A strict-correlation bound on the ground state of three electrons hopping on 12 sites of a triangular lattice

A finite lattice model has three spin-polarized electrons, at most one per site. Along two unit vectors at 60°, the sites are A (4,0), B (3,1), C (2,2), D (3,2), E (0,3), F (1,3), G (3,3), H (0,4), J (1,4), K (3,4), L (0,5), M (1,5):

       A
      B
     C D
  E F   G
   H J   K
    L M

The Coulomb pair energy 100/r is rounded to w = 100, 58, 50, 38, 33, 29, 28, 25, 23, 22 at squared distances r² = 1, 3, 4, 7, 9, 12, 13, 16, 19, 21. A uniform field, adding 5 per unit of the first coordinate, gives the rounded site energies v = A 20, B 15, C 10, D 15, E 0, F 5, G 15, H 0, J 5, K 15, L 0, M 5. With n_i counting the particles on site i, the Hamiltonian is Ĥ = T + Σ v_i n_i + W, where W is the total repulsion and T hops with amplitude −t = −10 along the bonds AB, BC, BD, CD, CF, DG, EF, EH, FH, FJ, GK, HJ, HL, JL, JM, LM. E₀ is its lowest eigenvalue.

Bounds are rounded outwards (lower ones down, upper ones up). Gaps come from the printed numbers.

The pair energies are
    B   C   D  E   F   G   H   J   K   L   M
A 100  50  58 28  33  38  25  28  28  22  23
B     100 100 38  50  50  33  38  33  28  29
C         100 58 100  58  50  58  38  38  38
D             38  58 100  38  50  50  33  38
E                100  33 100  58  28  50  38
F                     50 100 100  38  58  50
G                         38  58 100  38  50
H                            100  33 100  58
J                                 50 100 100
K                                     38  58
L                                        100

Upper bounds. Without hopping, the best configuration (list of occupied sites) is AEM, with repulsion 28 + 23 + 38 = 89 and site energy 25, so E₀ ≤ 114. A trial vector from diagonalizing 220 states gives E₀ ≤ 82.54, with ⟨n⟩ = A 0.53, B 0.34, C 0.04, D 0.08, E 0.70, F 0.14, G 0.01, H 0.15, J 0.10, K 0.003, L 0.32, M 0.57 (rounding makes them total 2.98). Gaps are relative to the 31.46 that hopping gains.

Lower bounds. For any potential u, Ĥ = (T + Σ (v_i + u_i) n_i) + (W − Σ u_i n_i). The first part describes free fermions, and is at least the sum of its lowest filled levels, which are rounded down here. The second is classical, and is at least its minimum over the 220 configurations.
1. Take u = 0. The filled levels sum to −29.96 − 12.43 − 8.31 = −50.70. The classical minimum is 84, at AEK. So E₀ ≥ 33.30 (gap 157%).
2. Take u = −v, which leaves bare hopping. The filled levels sum to −32.65 − 23.69 − 13.12 = −69.46. The classical minimum is 89 + 25 = 114, at AEM. So E₀ ≥ 44.54 (gap 121%).
3. Take the mean field of the trial occupations, Σ_{j≠i} w_ij ⟨n_j⟩, rounded and shifted: u = (0, 41, 79, 56, 14, 94, 38, 97, 101, 21, 59, 20). The filled levels sum to 11.18 + 17.12 + 20.26 = 48.56. The classical minimum is 121 − 197 = −76, at CHK. So E₀ ≥ −27.44 (gap 350%).
4. Maximize over u, which is Kohn–Sham theory with the strictly correlated functional, and round: u = (0, 16, 34, 25, 22, 39, 24, 32, 47, 6, 29, 22). The filled levels sum to 2.50 + 10.03 + 15.89 = 28.42. The classical minimum is 114 − 69 = 45, at AEJ (tied with 10 others). So E₀ ≥ 73.42 (gap 29%).

Before u is rounded, mixtures of the free ground states and of the classical minima share one density, A 0.40, B 0.36, C 0.10, D 0.13, E 0.41, F 0.15, G 0.11, H 0.29, J 0.12, K 0.34, L 0.31, M 0.27 (uncertified; rounding makes them total 2.99). The gap of 9.12 has two sources: the trial vector lies 3.80 above step 4's sum of levels and 5.32 above its classical minimum. Eight of the vector's likeliest configurations are
configuration | repulsion W | Σu | W − Σu above its minimum | probability
AEM | 28 + 23 + 38 = 89 | 44 | 0 | 0.189
BEM | 38 + 29 + 38 = 105 | 60 | 0 | 0.132
AEL | 28 + 22 + 50 = 100 | 51 | 4 | 0.120
BEL | 38 + 28 + 50 = 116 | 67 | 4 | 0.083
AHM | 25 + 23 + 58 = 106 | 54 | 7 | 0.053
AFM | 33 + 23 + 50 = 106 | 61 | 0 | 0.049
AEJ | 28 + 28 + 58 = 114 | 69 | 0 | 0.044
BHM | 33 + 29 + 58 = 120 | 70 | 5 | 0.038

Changing the hopping, with u optimized anew and each gap relative to that hopping's gain:
t | E₀ ≥, with u = 0 | E₀ ≥, best u | E₀ ≤ | gap
2 | 80.7 | 111.68 | 112.35 | 41%
5 | 66.5 | 100.54 | 104.50 | 42%
10 | 33.3 | 73.42 | 82.54 | 29%
20 | −35.4 | 10.67 | 24.15 | 15%
50 | −243.1 | −192.18 | −175.46 | 5.8%
200 | −1284.3 | −1231.24 | −1212.08 | 1.4%